Temple's bound by hand for the lowest Pᵉ level of charges −1, −1, +3 with masses 4, 1, 16

Particles 1, 2 and 3 have charges −1, −1, +3 and masses 4, 1, 16, and move in continuous space. With ħ = 1,
H = p₁²/8 + p₂²/2 + p₃²/32 − 3/r₁ − 3/r₂ + 1/r₁₂,
where r₁ and r₂ are measured from particle 3 and p₃ = −p₁ − p₂.
The Pᵉ sector has L = 1 and even parity. It has no s orbitals, so its continuum starts at E∞ = −3.6, the 2p energy of the pair (1, 3), whose reduced mass is 3.2. Enclose its lowest level E₁ with a single exponential, relative to the binding energy B = E∞ − E₁.

Bounds are rounded outwards (lower ones down, upper ones up). Gaps and the final percentages come from the printed numbers.

Removing the recoil. Particle 3's kinetic energy and a share of particle 1's attraction form a hydrogenic problem, with no s wave in this sector, so p₃²/32 − 0.6/r₁ ≥ −16 × 0.6²/8. That leaves an atom with a fixed centre:
H ≥ H′ = p₁²/8 + p₂²/2 − 2.4/r₁ − 3/r₂ + 1/r₁₂ − 0.72

The next level. Removing the positive term 1/r₁₂ lowers the first levels to −4.725 (2p2p), −4.1 (2p3p), −3.88125 (2p4p) and −3.78 (2p5p). On 2p2p, 2p3p and 2p4p, r₁₂ has the matrix D ≈ [1.7593, −0.56832, −0.23480; −0.56832, 4.2086, −1.2414; −0.23480, −1.2414, 7.6905], and by Cauchy–Schwarz 1/r₁₂ is at least the operator that is D⁻¹ on them and 0 elsewhere (Bazley's projection). Adding D⁻¹ to their energies gives [−4.12275, 0.09109, 0.03309; 0.09109, −3.83674, 0.04528; 0.03309, 0.04528, −3.74290], with eigenvalues −4.1502, −3.8388 and −3.7134. 2p5p and the higher states stay put, so, rounding down, E₂ ≥ −3.839. With no level in between, (H − E₁)(H + 3.839) ≥ 0, which is Temple's E₁ ≥ ⟨H⟩ − σ²/(−3.839 − ⟨H⟩) for a state with ⟨H⟩ < −3.839 and variance σ².

An uncorrelated function. Take φ = A exp(−4.8r₁ − 0.9r₂), with wⱼ = xⱼ + iyⱼ, A = w₁z₂ − z₁w₂ and θᵢ the angle at particle i:
Hφ/φ ≈ −4.03031 − 1.0875/r₂ + 1/r₁₂ − 0.27 cos θ₃.
Here ⟨1/r₂⟩ = 0.45, ⟨1/r₁₂⟩ ≈ 0.43603 and ⟨cos θ₃⟩ = 0, so ⟨H⟩ ≈ −4.03031 − 0.48938 + 0.43603 = −4.08366, which rounds up to −4.0836. Also ⟨1/r₁₂²⟩ ≈ 0.24824, ⟨1/r₂²⟩ = 0.27, ⟨1/(r₂r₁₂)⟩ ≈ 0.25260, ⟨cos² θ₃⟩ = 0.2 and ⟨cos θ₃/r₁₂⟩ ≈ 0.023495. The covariances of 1/r₂, 1/r₁₂ and cos θ₃ are
[0.06750, 0.05639, 0; 0.05639, 0.05812, 0.02350; 0, 0.02350, 0.2000].
Weighted by the coefficients in Hφ/φ, the diagonal gives 0.0798 + 0.0581 + 0.0146 and the cross terms −0.1353, so σ² ≈ 0.0172. Subtracting 0.0172/0.2446 gives −4.1540 ≤ E₁ ≤ −4.0836.

A correlated function. Take φ = A exp(−4.8r₁ − 0.9r₂ − 0.05r₁₂):
Hφ/φ = −4.031875 − 1.0875/r₂ + 1.125/r₁₂ − 0.06 cos θ₁ − 0.045 cos θ₂ − 0.27 cos θ₃.
Here ⟨1/r₂⟩ ≈ 0.474146, ⟨1/r₁₂⟩ ≈ 0.459631, ⟨cos θ₁⟩ ≈ 0.181096, ⟨cos θ₂⟩ ≈ 0.965848 and ⟨cos θ₃⟩ ≈ 0.0100609, so ⟨H⟩ ≈ −4.031875 − 0.515634 + 0.517085 − 0.010866 − 0.043463 − 0.002716 = −4.087469, which rounds up to −4.08746. The covariances of 1/r₂, 1/r₁₂, cos θ₁, cos θ₂ and cos θ₃ are
[0.07457, 0.06189, 0.02579, −0.01112, −1.158e-4; 0.06189, 0.06444, −0.001868, −0.009961, 0.02579; 0.02579, −0.001868, 0.1949, −0.004150, −0.1864; −0.01112, −0.009961, −0.004150, 0.004297, −0.004633; −1.158e-4, 0.02579, −0.1864, −0.004633, 0.2003].
Weighted by the coefficients in Hφ/φ, the diagonal gives 0.08819 + 0.08156 + 0.00070 + 0.000009 + 0.01460 and the cross terms −0.16981, so σ² ≈ 0.01525. Subtracting 0.01525/0.24846 gives −4.1489 ≤ E₁ ≤ −4.08746.

For scale, a separate calculation with 91 Hylleraas terms gives −4.090633 ≤ E₁ ≤ −4.090602, whose upper end gives B ≈ 0.491. These are several choices of exp(−αr₁ − βr₂ + γr₁₂), some tuned on a coarse grid:
choice | α, β, γ | E₁ ≤ | σ² | E₁ ≥ | gap/B
hydrogenic | 4.8, 24/17, 0 | −4.0007 | 0.118 | −4.731 | 1.5
tuned for ⟨H⟩ at γ = 0 | 4.8, 1, 0 | −4.08748 | 0.01671 | −4.1548 | 0.14
tuned for Temple at γ = 0 | 4.8, 0.9, 0 | −4.0836 | 0.0172 | −4.1540 | 0.14
tuned for ⟨H⟩ | 4.8, 0.9, −0.1 | −4.0880 | 0.0183 | −4.1615 | 0.15
tuned for Temple | 4.8, 0.9, −0.05 | −4.08746 | 0.01525 | −4.1489 | 0.13
exact cusps | 4.8, 24/17, 0.4 | −4.0465 | 0.1513 | −4.776 | 1.5

One more term, ψ = (1 + t f) A exp(−4.8r₁ − 0.9r₂ − 0.05r₁₂), with t chosen for the lower bound:
f | t | E₁ ≤ | σ² | E₁ ≥ | gap/B
r₁r₂ cos θ₃ | 0.021 | −4.0879 | 0.01325 | −4.1412 | 0.11
r₂² | 0.061 | −4.0550 | 0.0171 | −4.1342 | 0.16
The table leaves out f = r₁₂, r₁₂², (r₁ − r₂)², r₁r₂, r₁, r₂ and (r₁₂ − r₂), each of which removes under 3% of the lower bound's error. For f = r₂², in Lehmann's form, E₁ ≥ −3.839 + ‖(H + 3.839)ψ‖²/⟨ψ|H + 3.839|ψ⟩ ≈ −3.839 − (0.076987 + 1.0522t + 4.8401t²)/(0.24847 + 3.9737t + 13.041t²), which at t = 0.061 is at least −4.1342.

Measured from −4.090602, that function's upper bound is 7.3% of B higher and its lower bound 8.9% lower, against 130% without repulsion. Bazley's small matrix itself gives E₁ ≥ −4.151, which is 12% lower.